Closing an energy window from both sides: 6 electrons in 5 orbitals of azetidine with its N–H9 bond stretched to 1.60 Å

Azetidine (C₃H₇N, SMILES C1CNC1, with its heavy atoms numbered from the left), with its N–H9 bond stretched from 1.01 to 1.60 Å. Bond lengths in Å: C2–N 1.47. We keep 6 electrons in 5 localized RHF/cc-pVDZ orbitals, and freeze the other 26. Filled in the mean field: 1 = σ(N–H9), 2 = σ(C2–N), 3 = sp(N). Empty: 4 = σ*(C2–N), 5 = σ*(N–H9).

H = Σ h_pq E_pq + ½ Σ (pq|rs)(E_pq E_rs − δ_qr E_ps), where E_pq = a_p†a_q + b_p†b_q, and a and b annihilate up and down electrons. Our bounds are for this finite model, defined by these rounded integrals, with h_pq = h_qp, (pq|rs) = (qp|rs) = (rs|pq) and all others zero. Repulsion integrals under 10 were replaced by their mean field. All energies are in millihartree.
h11 = −2675, h22 = −3360, h33 = −3152, h44 = −2260, h55 = −2429, h12 = −87, h13 = −114, h14 = 3, h15 = −598, h23 = −199, h24 = 482, h25 = −24, h34 = 39, h35 = −30, h45 = 3
(11|11) = 536, (11|22) = 411, (11|33) = 446, (11|44) = 379, (11|55) = 534, (22|22) = 756, (22|33) = 515, (22|44) = 663, (22|55) = 433, (33|33) = 758, (33|44) = 491, (33|55) = 484, (44|44) = 649, (44|55) = 404, (55|55) = 571
(12|12) = 24, (13|13) = 30, (14|14) = 15, (15|15) = 177, (23|23) = 31, (24|24) = 166, (25|25) = 23, (34|34) = 32, (35|35) = 39, (45|45) = 20
(11|12) = 29, (11|13) = 31, (11|15) = 24, (11|24) = −89, (11|25) = 23, (11|34) = 10, (11|35) = 30, (22|13) = −11, (22|14) = −27, (22|15) = 147, (22|23) = 18, (22|24) = −60, (22|34) = −38, (22|35) = −15, (33|13) = 12, (33|14) = 16, (33|15) = 168, (33|23) = 35, (33|24) = −139, (33|25) = −11, (33|45) = 35, (44|14) = −23, (44|15) = 134, (44|23) = 10, (44|24) = −16, (44|34) = −30, (44|45) = 11, (55|12) = 21, (55|13) = 24, (55|15) = 30, (55|24) = −109, (55|25) = 17, (55|35) = 25
(12|14) = −11, (12|24) = −18, (12|25) = 22, (12|35) = 12, (12|45) = −16, (13|25) = 11, (13|35) = 32, (14|24) = −12, (14|25) = −13, (14|45) = 14, (15|24) = −60, (15|45) = 13, (23|24) = −16, (23|34) = −23, (25|35) = 14, (25|45) = −19, (34|35) = 11

We want a narrow window on the energy E of the lowest singlet. Is the lower bound or the trial state more at fault? The variational 2-RDM (two-electron reduced density matrix) lower bound, or bootstrap, is a semidefinite program. Its unknowns are the one- and two-body moments (expectation values), and it minimizes ⟨H⟩ under conditions that the true state meets. The moments that it finds, the minimizer, need not be those of any state. They can be taken real, and averaged over spin rotations. We start with the sum rules ⟨N⟩ = 6, ⟨E_pq N⟩ = 6⟨E_pq⟩ and ⟨S²⟩ = 0, and with ⟨O†O⟩ ≥ 0 for every O that removes two electrons (the P condition), adds two (Q) or moves one (G). At each step we try further conditions, going on to larger ones, up to a limit, if none gains much. We shortlist them by their results, and from that list keep the cheapest that gains at least half as much as the best. We then try some larger trial states, and take the smallest that would gain more than that condition did. As if full CI were out of reach, we allow at most 42 coefficients.

For orbital 1, say, n1 = E11, m1 = 2 − n1, S1 is its spin, and z1, s1 and d1 project on zero, single and double occupation. A configuration lists the number of electrons in each orbital. The upper bound comes from a cheap configuration-interaction (CI) trial state, here CI in the configurations 22200, 02202 and 20220, at −11059.175. Its main configurations, with their weights rounded down, are 22200 94.7%, 02202 4.5%, 20220 0.69%. We start from the minimizer's likeliest configuration, and add others, now and later, in order of their gains in perturbation theory. Numbers are computed in floating point unless they are called proved. Proved bounds are rounded outwards. Unproved energies and gains can be off by 1 in their last digit, as we round them so that they add up. Working uses the printed numbers, an expectation value given without working uses the unrounded moments, and a 0 may be a small number rounded.

Step 1. P, Q and G give −11070.920, which leaves a gap of 11.745. We show a few of the moments, rounded, in units of 10⁻⁴. We mostly pick ones that differ a lot from the trial state's, or that a test below depends on.
moment | meaning | trial state | minimizer
d4 | σ*(C2–N) doubly occupied | 69 | 96
m3 | holes in sp(N) | 0 | 79
n4n5 | electrons in σ*(C2–N) times electrons in σ*(N–H9) | 0 | 153
S1·S4 | spin correlation of σ(N–H9) and σ*(C2–N) | 0 | 13
S4·S5 | spin correlation of σ*(C2–N) and σ*(N–H9) | 0 | −20
E42² | a pair from σ(C2–N) to σ*(C2–N) | −1622 | −1821
E51E42 | electrons from σ(N–H9) to σ*(N–H9) and from σ(C2–N) to σ*(C2–N) | 0 | 986
Against the trial state, the minimizer changes the terms of H that move no electrons by +14.32. Among the others, it saves most on moving two electrons from σ(N–H9) and σ(C2–N) to σ*(C2–N) and σ*(N–H9) (−12.52).
With K = n4 + n5 electrons excited, ⟨K(K − 1)⟩/⟨K⟩ would be 1 for double excitations alone. It is 1.00 in the trial state and 1.18 in the minimizer, whose excitations come in larger bunches.

Erdahl's T1 condition is ⟨O†O + OO†⟩ ≥ 0 for any sum O of products of three annihilators. The three-body terms cancel. T2 is like T1, but for products of a creator followed by two annihilators. The negative eigenvalues of the whole T1 matrix, over spin orbitals, add up to −288 in those units, with most weight on products of the orbitals 245 (16%), 124 (15%), 145 (11%) and 125 (8%). Those of T2 add up to −1999, led by 5†24 (5%), 1†24 (5%), 4†45 (5%) and 4†14 (4%).

To find the numbered tests, we scan thousands of simple inequalities at the minimizer, and pick a few that it breaks, favouring short ones with a large estimated gain.

(1) The spin of σ(N–H9) can couple to σ*(C2–N) only while that holds one electron, and S1·S4 is −¾ in a singlet and ¼ in a triplet. So S1·S4 ≤ ¼ s4.
⟨¼ s4 − S1·S4⟩ = ¼(27) − 13 = −6.25, which is impossible. The trial state gives 0.

(2) The spin of σ*(C2–N) can't pair fully with σ(C2–N) and σ*(N–H9) at once. They have spin j ≤ 1, and its product with a spin ½ is at least −(j + 1)/2. So S4·(S2 + S5) ≥ −s4.
⟨s4 + S2·S4 + S4·S5⟩ = 27 + (−14) + (−20) = −7, which is impossible. The trial state gives 0.

Braces limit O to some orbitals. Three sets in braces give the orbitals for each of O's three factors. Doublet or quartet limits O to that spin. We can ask that a few orbitals have a positive reduced density matrix, with only the electron numbers and spins that the other orbitals can complete. Its higher moments are new unknowns, shared with any other condition on those orbitals.
A condition's cost is its number of Lagrange multipliers: one for an equation or inequality, and r(r + 1)/2 for each spin block with r rows, which makes 1000 for P, Q and G. Its least eigenvalue is that of its matrix at the current minimizer, in the moments' units, with a row for each distinct product of operators. Its gain is the rise in the bound when we add it and solve again. A density matrix has a row for each allowed state. Higher moments are chosen to make the least eigenvalue as large as possible, even where kept conditions share them.
To search for good orbitals for a type of condition, we estimate the gains of many choices, solve with up to three of the most promising, and list the best. Other candidates may just take the orbitals of a numbered test. In all we solve with 15 conditions, and list 8.
condition | cost | least eigenvalue | gain
(2) alone | 1 | – | 0.051
(1) alone | 1 | – | 0.063
(1) for every choice of orbitals | 20 | – | 0.076
(2) for every choice of orbitals | 30 | – | 0.061
T1 on {2,3,4} | 37 | −5.4 | 0.150
T1 on {1,5}{2,4}{2,4} | 39 | −13 | 0.244
quartet T2 on {2,4,5}†{1,4}{2,4} | 45 | −8.5 | 0.415
density matrix of {2,3,4} | 91 | −1.0 | 0.369
We keep T1 on {1,5}{2,4}{2,4}, and the gap falls to 11.501.

We can also lower the upper bound. The trial state has 3 coefficients, one for each spin-adapted configuration, and we try some with more.
trial state | coefficients | fall in energy
CI with no singly occupied orbital (DOCI) | 10 | 2.536
the same CI with 11211, 00222, 22002, 12102, 22020, 21102, 02211 and 11220 added | 12 | 7.913
CISD (up to two electrons moved from 22200) | 28 | 7.684
multireference CISD (up to two electrons moved from 22200 or 02202) | 39 | 9.064
We move to CI with no singly occupied orbital (DOCI), at −11061.711, and the gap falls to 8.965.

Step 2.
moment | meaning | trial state | minimizer
m3 | holes in sp(N) | 23 | 82
z2 | σ(C2–N) empty | 76 | 84
n4n5 | electrons in σ*(C2–N) times electrons in σ*(N–H9) | 15 | 157
S1·S2 | spin correlation of σ(N–H9) and σ(C2–N) | 0 | −21
E51E42 | electrons from σ(N–H9) to σ*(N–H9) and from σ(C2–N) to σ*(C2–N) | 0 | 988
⟨K(K − 1)⟩/⟨K⟩ is 1.18, against 1.03 in the trial state.

The negative eigenvalues of T1 add up to −249, led by 245 (13%), 124 (11%), 145 (9%) and 125 (8%). Those of T2 add up to −1815, led by 1†24 (5%), 5†24 (5%), 4†45 (4%) and 5†15 (4%).

(3) The spin of σ(C2–N) can't pair fully with σ(N–H9) and σ*(C2–N) at once. They have spin j ≤ 1. So S2·(S1 + S4) ≥ −s2.
⟨s2 + S1·S2 + S2·S4⟩ = 31 + (−21) + (−15) = −5, which is impossible. The trial state gives 0.

(4) W = 3 S1·S2 − 5 S2·S5 vanishes unless σ(C2–N) has an unpaired electron. If only orbital 1 has one too, W ≥ −9/4, and if only 5 has, W ≥ −5/4. If both have, W is −½ in the quartet and −3 or 4 in the doublets. So W ≥ −3 s2.
⟨3 s2 + 3 S1·S2 − 5 S2·S5⟩ = 3(31) + 3(−21) − 5(11) = −25, which is impossible. The trial state gives 0.

T2′ extends T2 by letting each of its two squares add its own single annihilators, on any of the same orbitals, to O.
We solve with 14 conditions, and list 8.
condition | cost | least eigenvalue | gain
(3) alone | 1 | – | 0.050
(3) for every choice of orbitals | 30 | – | 0.083
quartet T2 on {2,4,5}†{1,4}{2,4} | 45 | −6.7 | 0.248
(4) for every choice of orbitals | 60 | – | 0.093
T2′ on {1,4} | 81 | −9.6 | 0.063
T1 on {2}{3,4,5}{2,3,4,5} | 84 | −8.1 | 0.251
density matrix of {2,3,4} | 91 | −0.91 | 0.350
quartet T2 on {1,2,4,5} | 300 | −18 | 1.085
We keep quartet T2 on {1,2,4,5}, and the gap falls to 7.880.

trial state | coefficients | fall in energy
the same CI with 11211, 12102 and 02211 added | 14 | 5.369
the same CI with 11211, 12102, 02211, 11220, 21120, 22011, 11202 and 12210 added | 19 | 6.014
CISD (up to two electrons moved from 22200) | 28 | 5.148
multireference CISD (up to two electrons moved from 22200 or 02202) | 39 | 6.528
We move to the same CI with 11211, 12102 and 02211 added, at −11067.080, and the gap falls to 2.511.

Step 3.
moment | meaning | trial state | minimizer
m3 | holes in sp(N) | 37 | 79
m3n4 | holes in sp(N) times electrons in σ*(C2–N) | 11 | 73
n4n5 | electrons in σ*(C2–N) times electrons in σ*(N–H9) | 48 | 117
E42² | a pair from σ(C2–N) to σ*(C2–N) | −1687 | −1765
E51² | a pair from σ(N–H9) to σ*(N–H9) | −4212 | −4266
Against the trial state, the minimizer changes the terms of H that move no electrons by +5.33. Among the others, it saves most on moving a pair from σ(C2–N) to σ*(C2–N) (−1.31), then a pair from σ(N–H9) to σ*(N–H9) (−0.95), then two electrons from σ(C2–N) and sp(N) to σ*(N–H9) (−0.91).

The negative eigenvalues of T1 add up to −141, led by 344 (11%), 245 (11%), 155 (10%) and 234 (9%). Those of T2 add up to −1102, led by 2†34 (5%), 5†24 (4%), 1†24 (4%) and 3†12 (4%).

We solve with 18 conditions, and list 8.
condition | cost | least eigenvalue | gain
density matrix of {2,3,4} | 91 | −0.77 | 0.140
T1 on {1,2,3,5} | 220 | −7.2 | 0.139
quartet T2 on {1,2,3,4,5}†{1,4,5}{2,4,5} | 465 | −9.9 | 0.495
density matrix of {1,2,3,5} | 475 | −1.2 | 0.848
T2′ on {2,3,5} | 606 | −9.7 | 0.078
T2 on {1,2,3}†{4,5}{1,2,3} | 837 | −10 | 0.220
all of T1 | 875 | −14 | 0.734
T2′ on {1,2,3}†{4,5}{1,2,3,4,5} | 1942 | −14 | 0.788
We keep quartet T2 on {1,2,3,4,5}†{1,4,5}{2,4,5}, and the gap falls to 2.016.

trial state | coefficients | fall in energy
the same CI with 21120, 11220 and 22011 added | 17 | 0.607
the same CI with 21120, 11220, 22011, 22101, 12111, 01212, 21102 and 02112 added | 23 | 0.983
multireference CISD (up to two electrons moved from 22200 or 02202) | 39 | 1.159
CI with at most two singly occupied orbitals | 40 | −2.829
We move to the same CI with 21120, 11220 and 22011 added, at −11067.687, and the gap falls to 1.409.

Step 4.
moment | meaning | trial state | minimizer
m3 | holes in sp(N) | 42 | 69
n5 | electrons in σ*(N–H9) | 1010 | 1061
n4n5 | electrons in σ*(C2–N) times electrons in σ*(N–H9) | 49 | 99
E42² | a pair from σ(C2–N) to σ*(C2–N) | −1716 | −1756
E51² | a pair from σ(N–H9) to σ*(N–H9) | −4209 | −4255

The negative eigenvalues of T1 add up to −43, led by 155 (16%), 244 (14%), 344 (11%) and 355 (10%). Those of T2 add up to −384, led by 2†34 (5%), 3†12 (5%), 5†15 (4%) and 1†15 (4%).

We solve with 9 conditions, and list 4.
condition | cost | least eigenvalue | gain
T1 on {1,2,3,5} | 220 | −4.3 | 0.067
density matrix of {1,2,3,5} | 475 | −0.57 | 0.479
T2′ on {2,3,4} | 606 | −0.82 | 0.021
quartet T2 | 1275 | −5.8 | 0.518
We keep the density matrix of {1,2,3,5}, and the gap falls to 0.930.

trial state | coefficients | fall in energy
the same CI with 22101, 12111 and 21102 added | 21 | 0.267
the same CI with 22101, 12111, 21102, 01212, 02112, 21210, 20211 and 01122 added | 26 | 0.470
multireference CISD (up to two electrons moved from 22200 or 02202) | 39 | 0.552
We move to multireference CISD (up to two electrons moved from 22200 or 02202), at −11068.239, and the gap falls to 0.378.

Step 5.
moment | meaning | trial state | minimizer
m3 | holes in sp(N) | 50 | 58
n5 | electrons in σ*(N–H9) | 1039 | 1051
m3n5 | holes in sp(N) times electrons in σ*(N–H9) | 78 | 91
E42² | a pair from σ(C2–N) to σ*(C2–N) | −1724 | −1743
E51E42 | electrons from σ(N–H9) to σ*(N–H9) and from σ(C2–N) to σ*(C2–N) | 889 | 931
Against the trial state, the minimizer changes the terms of H that move no electrons by +1.10. Among the others, it saves most on moving two electrons from σ(N–H9) and σ(C2–N) to σ*(C2–N) and σ*(N–H9) (−0.44), then a pair from σ(C2–N) to σ*(C2–N) (−0.32), then an electron from σ(N–H9) to sp(N) (−0.14).

The negative eigenvalues of T1 add up to −10, led by 145 (18%), 245 (17%), 244 (16%) and 345 (11%). Those of T2 add up to −108, led by 1†15 (7%), 1†24 (5%), 4†24 (5%) and 5†15 (4%).

We solve with 9 conditions, and list 5.
condition | cost | least eigenvalue | gain
density matrix of {1,2,4,5} | 475 | −0.24 | 0.237
T2′ on {1,2,3} | 606 | 1.6 | 0.000
all of T1 | 875 | −2.0 | 0.074
quartet T2 | 1275 | −2.2 | 0.129
T2 on {1,2,4}†{1,3,4,5}{1,2,3,4,5} | 3093 | −1.4 | 0.050
We keep the density matrix of {1,2,4,5}, and the gap falls to 0.141.

trial state | coefficients | fall in energy
the same CI with 20022, 10122 and 21012 added | 42 | 0.057
The condition gained more, so the trial state stays.

We stop here, as the gap is under 0.3.

These five additions cost 1754. Leaving out each addition in turn would lose 0.000, 0.000, 0.006, 0.252 and 0.237. So quartet T2 on {1,2,4,5}, for one, could now be dropped. For comparison, with the last trial state, P, Q and G would leave 0.816 with all of T1 at a cost of 875, or 0.091 with all of T2′ at a cost of 10455.

For the conditions that we kept, the Lagrange multipliers write H as a constant plus terms with nonnegative expectation values (a sum-of-squares certificate, too long to print). Rounding them and the trial state, checking in exact arithmetic and rounding the result outwards proves −11068.380 ≤ E ≤ −11068.238.
Evaluating the certificate in the trial state shows where the remaining gap is, rounded so as to add up: 0.005 in P, 0.026 in Q, 0.038 in G, 0.006 in quartet T2 on {1,2,3,4,5}†{1,4,5}{2,4,5}, 0.019 in the density matrix of {1,2,3,5} and 0.047 in the density matrix of {1,2,4,5}. The other conditions have under 0.001 each. Full CI, which is affordable here, gives −11068.305, so 0.066 of the gap is the trial state's own error.